Zero-point isotope shift between ¹²¹Sb³²S and ¹²¹Sb³⁴S

The ²Π state of ¹²¹Sb³²S, not rotating and with electron spin ignored, is modelled in cm⁻¹ on the whole line by

H = −1.70673 d²/dx² + V, V = 33150y² + 1400y³ − 900y⁴ − 1700y⁵, y = 1 − e⁻ˣ < 1.

Here x = 1.6(r − 2.24) for a bond length r in Å, and the reduced mass 25.2855 u gives the kinetic coefficient K = 1.70673. V was fitted to CCSD(T)/def2-TZVPP energies from 2.02 to 2.52 Å (rms error 2 cm⁻¹ about its unrounded minimum) and made to keep a single well outside that range; the rounded numbers define H.

For ¹²¹Sb³⁴S (reduced mass 26.5177 u) V is the same and K = 1.62742. With E(K) the lowest eigenvalue, bound Δ = E(1.70673) − E(1.62742), and the rms spread of r in ¹²¹Sb³²S. All claims are about this model, not about experiment.

Bounds, including derived ones and any figure marked "at least", are rounded outwards (lower ones down, upper ones up). Percentages of Δ come from the printed bounds, and ⟨V⟩ is the printed upper bound less the kinetic energy.

Sturm's theorem gives V ≥ 31950y², a Morse curve, so at each K used below

E(K) ≥ √(31950K) − K/4.

This is 233.08 for ¹²¹Sb³²S and 227.61 for ¹²¹Sb³⁴S. The state exp(−px − be⁻ˣ) has kinetic energy Kp/2. For ¹²¹Sb³²S, p = 138.83 and b = 139.3 give 118.47266 and ⟨V⟩ ≈ 118.94426, so E ≤ 237.41692, with energy variance 0.5209. For ¹²¹Sb³⁴S, p = 142.23 and b = 142.7 give 115.73397 and ⟨V⟩ ≈ 116.11127, so E ≤ 231.84524, with energy variance 0.4981. From V ≥ 31900y², the next levels are at least 696.1 and 679.8. Temple's inequality subtracts 0.5209/458.68 and 0.4981/447.95, leaving the lower bounds 237.41578 and 231.84412.

Subtracting gives 1.2 ≤ Δ ≤ 9.9 with the Morse bound. But H is linear in K, so E(K) is concave, and the slope Δ/0.07931 lies between those of chords reaching a distance h further out on either side, to fictitious masses. Errors in E are then multiplied by 0.07931/h, while curvature costs more as h grows. With h = 0.8, the Morse formula gives E(2.50673) ≥ 282.37 and E(0.82742) ≥ 162.38, so

(282.37 − 237.41692)/0.8 ≤ Δ/0.07931 ≤ (231.84524 − 162.38)/0.8, or 4.4 ≤ Δ ≤ 6.9.

The table repeats this with three grades of bound on E, each also calculated at the fictitious masses. The last multiplies the trial state by a sextic in y (6 ms per mass), which gives [237.4165571, 237.4165572] and [231.8448903, 231.8448904] for the two real ones.

Δ from | Morse | Temple | Temple, 7 functions
subtraction | [1.2, 9.9] | [5.5705, 5.5728] | [5.5716667, 5.5716669]
h = 0.8 | [4.4, 6.9] | [4.9, 6.6] | [4.9, 6.6]
h = 0.2 | [3.5, 7.4] | [5.35, 5.83] | [5.35, 5.83]
h = 0.07 | [0.4, 10.4] | [5.44, 5.71] | [5.45, 5.71]
h = 0.02 | [−12, 23] | [5.48, 5.67] | [5.48, 5.66]
h = 0.003 | [−110, 118] | [5.47, 5.68] | [5.50, 5.65]

With the Morse bound, chords at h = 0.8 narrow the width from 156% of Δ to 45%. With Temple's, subtraction (0.041% of Δ) beats the best chords (3.4%, at h = 0.02). With 7 functions, subtraction (3.6×10⁻⁶% of Δ) beats the best chords (2.7%, at h = 0.003). The table's best ends give 5.5716667 ≤ Δ ≤ 5.5716669 cm⁻¹. The harmonic rule √33150·(√1.70673 − √1.62742) = 5.592331 is too high by at least 0.020; less the Morse term 0.07931/4 it is 5.572504, too high by at least 0.00083.

The slope dE/dK is ⟨−d²/dx²⟩. Chords to K = 1.70673 ± 0.002, with 11 functions, put it between 69.402 and 69.444, so Heisenberg's inequality gives Var x ≥ 1/(4·69.444). In the other direction, the sum rule Σₙ(Eₙ − E₀)|x₀ₙ|² = 1.70673 gives Var x ≤ 1.70673/(E₁ − E₀). From V ≥ 31900y², E₂ ≥ 1156, and Lehmann's method with 10 functions proves E₁ − E₀ ≥ 472.372. Dividing by the scale 1.6 Å⁻¹, the rms spread of r in ¹²¹Sb³²S lies in [3.7500, 3.7569] pm. A grid solution has 3.7537 pm, with 0.33% of the sum rule beyond n = 1 (both uncertified). The harmonic value 3.74356 pm is too low by at least 0.0064 pm.

Gaps and ratios use the printed bounds unless stated. Intermediate decimals and uncertified values are each rounded from full precision.